Exactly solvable pieces for the spin-3/2 Heisenberg model on the rhombohedral lattice, J = (1, 1/2)

Spins 3/2 sit on the infinite rhombohedral lattice (triangular layers in ABC stacking). Its 3D cell has one site (A), and A(1,−1,0) is A shifted by (1,−1,0) cells. Each cell's six bonds form two symmetry classes:
class 1, J₁ = 1: A–A(1,−1,0), A–A(1,0,1), A–A(0,1,1) (in a layer, making sheets)
class 2, J₂ = 1/2: A–A(1,0,0), A–A(0,1,0), A–A(0,0,1) (between layers, making a connected net)
H = Σ J Sᵢ·Sⱼ counts each bond once, with ħ = 1. Bound the ground-state energy per site, e.

Decimal bounds are rounded outwards (lower ones down, upper ones up). Gaps and percentages come from the printed numbers.

Let cₖ be the mean of ⟨S·S⟩ over class k. The classes have 3 and 3 bonds per site, so e = 3c₁ + (3/2)c₂. An operator inequality on a small piece, averaged over its symmetry copies, constrains c₁ and c₂ in any state. Minimizing e under such constraints gives a lower bound. A piece's sites are numbered as listed, and a sum of spins shares its letter with its quantum number.

Single bonds allow −15/4 ≤ c₁, c₂ ≤ 9/4, so e ≥ −135/8, with the optimum c = (−15/4, −15/4).

Stars.
(a) On the six-arm star {A, A(1,−1,0), A(−1,1,0), A(1,0,1), A(−1,0,−1), A(0,1,1), A(0,−1,−1)}, K = S₂+…+S₇ and T = S₁+K give S₁·K = (1/2)T(T+1) − (1/2)K(K+1) − 15/8, with minimum −15 at (K, T) = (9, 15/2) (next −27/2 at (8, 13/2), then −12 at (7, 11/2)). Its six bonds of class 1 give 6c₁ ≥ −15, which the last optimum's −45/2 violates.
(b) On the twelve-arm star {A, A(1,0,0), A(−1,0,0), A(0,1,0), A(0,−1,0), A(0,0,1), A(0,0,−1), A(1,−1,0), A(−1,1,0), A(1,0,1), A(−1,0,−1), A(0,1,1), A(0,−1,−1)}, K = S₂+…+S₁₃ and T = S₁+K give S₁·K = (1/2)T(T+1) − (1/2)K(K+1) − 15/8, with minimum −57/2 at (K, T) = (18, 33/2) (next −27 at (17, 31/2), then −51/2 at (16, 29/2)). Its six class-1 and six class-2 bonds give 6c₁ + 6c₂ ≥ −57/2, which the last optimum's −45 violates.
By (a) and (b), e = (1/4)(6c₁) + (1/4)(6c₁ + 6c₂) ≥ −15/4 − 57/8 = −87/8, now at c = (−5/2, −9/4).

Simplices.
(c) On the triangle {A, A(1,−1,0), A(0,−1,−1)}, T = S₁+S₂+S₃ gives S₁·S₂ + S₁·S₃ + S₂·S₃ = (1/2)T(T+1) − 45/8, with minimum −21/4 at T = 1/2 (next −15/4 at 3/2, then −5/4 at 5/2). Its three bonds of class 1 give 3c₁ ≥ −21/4, which the last optimum's −15/2 violates.
(d) On the tetrahedron {A, A(1,0,0), A(0,1,0), A(0,0,−1)}, T = S₁+S₂+S₃+S₄ gives S₁·S₂ + S₁·S₃ + S₁·S₄ + S₂·S₃ + S₂·S₄ + S₃·S₄ = (1/2)T(T+1) − 15/2, with minimum −15/2 at T = 0 (next −13/2 at 1, then −9/2 at 2). Its bonds 2–3, 2–4, 3–4 (class 1) and 1–2, 1–3, 1–4 (class 2) give 3c₁ + 3c₂ ≥ −15/2, which the last optimum's −57/4 violates.
By (c) and (d), e = (1/2)(3c₁) + (1/2)(3c₁ + 3c₂) ≥ −21/8 − 15/4 = −51/8, now at c = (−7/4, −3/4).

Complete multipartite pieces gain nothing, as c = (−7/4, −3/4) still satisfies all 5 inequalities kept for these pieces, which aren't listed here.

Pieces with weighted inner bonds.
(e) On the 7-site piece {A, A(1,0,0), A(0,1,0), A(0,0,−1), A(−1,0,0), A(0,−1,0), A(0,0,1)}, K = S₂+S₃+S₄, L = S₅+S₆+S₇, M = K+L and T = S₁+M give S₁·M + S₅·S₆ + S₅·S₇ + S₆·S₇ + S₂·S₃ + S₂·S₄ + S₃·S₄ = (1/2)T(T+1) − (1/2)M(M+1) + (1/2)L(L+1) + (1/2)K(K+1) − 105/8, with minimum −27/2 at (K, L, M, T) = (1/2, 3/2, 2, 1/2) and (3/2, 3/2, 3, 3/2) (next −13 at (1/2, 1/2, 1, 1/2)), up to swapping like groups of sites. Its six class-1 and six class-2 bonds give 6c₁ + 6c₂ ≥ −27/2, which the last optimum's −15 violates.
(f) On the three-triangle windmill {A, A(1,−1,0), A(1,0,1), A(−1,1,0), A(0,1,1), A(−1,0,−1), A(0,−1,−1)}, K = S₂+S₃, L = S₄+S₅, M = S₆+S₇, N = K+L+M and T = S₁+N give 4S₁·N + 3S₆·S₇ + 3S₄·S₅ + 3S₂·S₃ = 2T(T+1) − 2N(N+1) + (3/2)M(M+1) + (3/2)L(L+1) + (3/2)K(K+1) − 165/4, with minimum −195/4 at (K, L, M, N, T) = (1, 1, 1, 3, 3/2), (1, 1, 2, 4, 5/2), (1, 2, 2, 5, 7/2) and (2, 2, 2, 6, 9/2) (next −183/4), up to swapping like groups of sites. Its nine bonds of class 1, counted with their weights, give 33c₁ ≥ −195/4, which the last optimum's −231/4 violates.
By (e) and (f), e = (1/4)(6c₁ + 6c₂) + (1/22)(33c₁) ≥ −27/8 − 195/88 = −123/22, now at c = (−65/44, −17/22).

Trial states give upper bounds.
Point the spins in a plane, and turn them by 45°, 165° and 105° per cell along the three axes. Then c₁ = (3/4)cos 90° + (3/4)cos 120° + (3/4)cos 150° and c₂ = (3/4)cos 45° + (3/4)cos 105° + (3/4)cos 165°, so e ≤ −3.6559.
Put A up, reversing with each step along the second or third axis. Then 2 of 3 and 2 of 3 bonds are antiparallel, so c = (−3/4, −3/4) and e ≤ −27/8 = −3.375.
On each antiparallel bond of class 1, with i up and j down, now apply exp(−2iθ SˣᵢSʸⱼ), and write s = sin θ, u = cos θ. These gates commute, and a partner of spin S shortens a site's mean spin by u^(2S). Summing 2S over a site's partners gives m = 12. With g = uᵐ⁻¹, a gated bond's ⟨S·S⟩ is multiplied by gᵢgⱼ + s(gᵢ + gⱼ), and any other's by u^(2S) for each partner that its ends don't share:
  c₁ = (3/4)u¹² − (3/2)u²² − 3su¹¹
  c₂ = −(3/4)u²⁴
At s = 0.09, c ≈ (−0.91554, −0.68026) and e ≤ −3.7670.

Each row keeps the pieces above it, except in the last column. Gaps run from the exact fractions above to the −3.7670 of the gated state, relative to its magnitude.
pieces added | inequalities kept for these pieces (the strongest for each left side) | e ≥ | gap | e ≥ from these and single bonds
single bonds | 4 | −16.8750 | 348% | −16.8750
stars | 7 | −10.8750 | 189% | −10.8750
simplices | 3 | −6.3750 | 69% | −6.3750
complete multipartite pieces | 5 | −6.3750 | 69% | −9.5625
pieces with weighted inner bonds | 226 | −5.5910 | 48% | −5.5910
The last column also rests on:
  4c₁ ≥ −12, from equal weights on the square {A, A(1,−1,0), A(1,0,1), A(0,−1,−1)} (opposite corners first)
  4c₁ + 4c₂ ≥ −27/2, from equal weights on the square pyramid {A(1,0,0), A, A(1,1,1), A(0,1,0), A(1,0,1)}
  for complete multipartite pieces, e = (3/8)(4c₁) + (3/8)(4c₁ + 4c₂) ≥ −9/2 − 81/16 = −153/16
Of the inequalities kept in all rows together, 233 aren't printed above, as no bound in the table needs them.

So −5.5910 ≤ e ≤ −3.7670. The gated state leaves slack 3.9252 in (e) and 18.5372 in (f). Multiplied by 1/4 and 1/22, that is 54% and 46% of the gap of 1.8240. With e ≤ −3.7670, single bonds and the lettered inequalities force −1.478 ≤ c₁ ≤ −0.261; −1.989 ≤ c₂ ≤ 0.444.

Varying J₂ alone also uses:
  18c₁ + 30c₂ ≥ −105/2, from weights 5 (1–2, 1–3, 1–4, 1–5, 1–6, 1–7) and 3 (2–3, 2–4, 3–4, 5–6, 5–7, 6–7) on the 7-site piece {A, A(1,0,0), A(0,1,0), A(0,0,−1), A(−1,0,0), A(0,−1,0), A(0,0,1)}
  18c₁ + 42c₂ ≥ −141/2, from weights 7 (1–2, 1–3, 1–4, 1–5, 1–6, 1–7) and 3 (2–3, 2–4, 3–4, 5–6, 5–7, 6–7) on the 7-site piece {A, A(1,0,0), A(0,1,0), A(0,0,−1), A(−1,0,0), A(0,−1,0), A(0,0,1)}
The bound is then a broken line:
J₂ | optimal c | e ≥
0 to 1 | (−65/44, −17/22) | −195/44 − (51/22)J₂
1 to 5/3 | (−5/4, −1) | −15/4 − 3J₂
5/3 to 2 | (−5/12, −3/2) | −5/4 − (9/2)J₂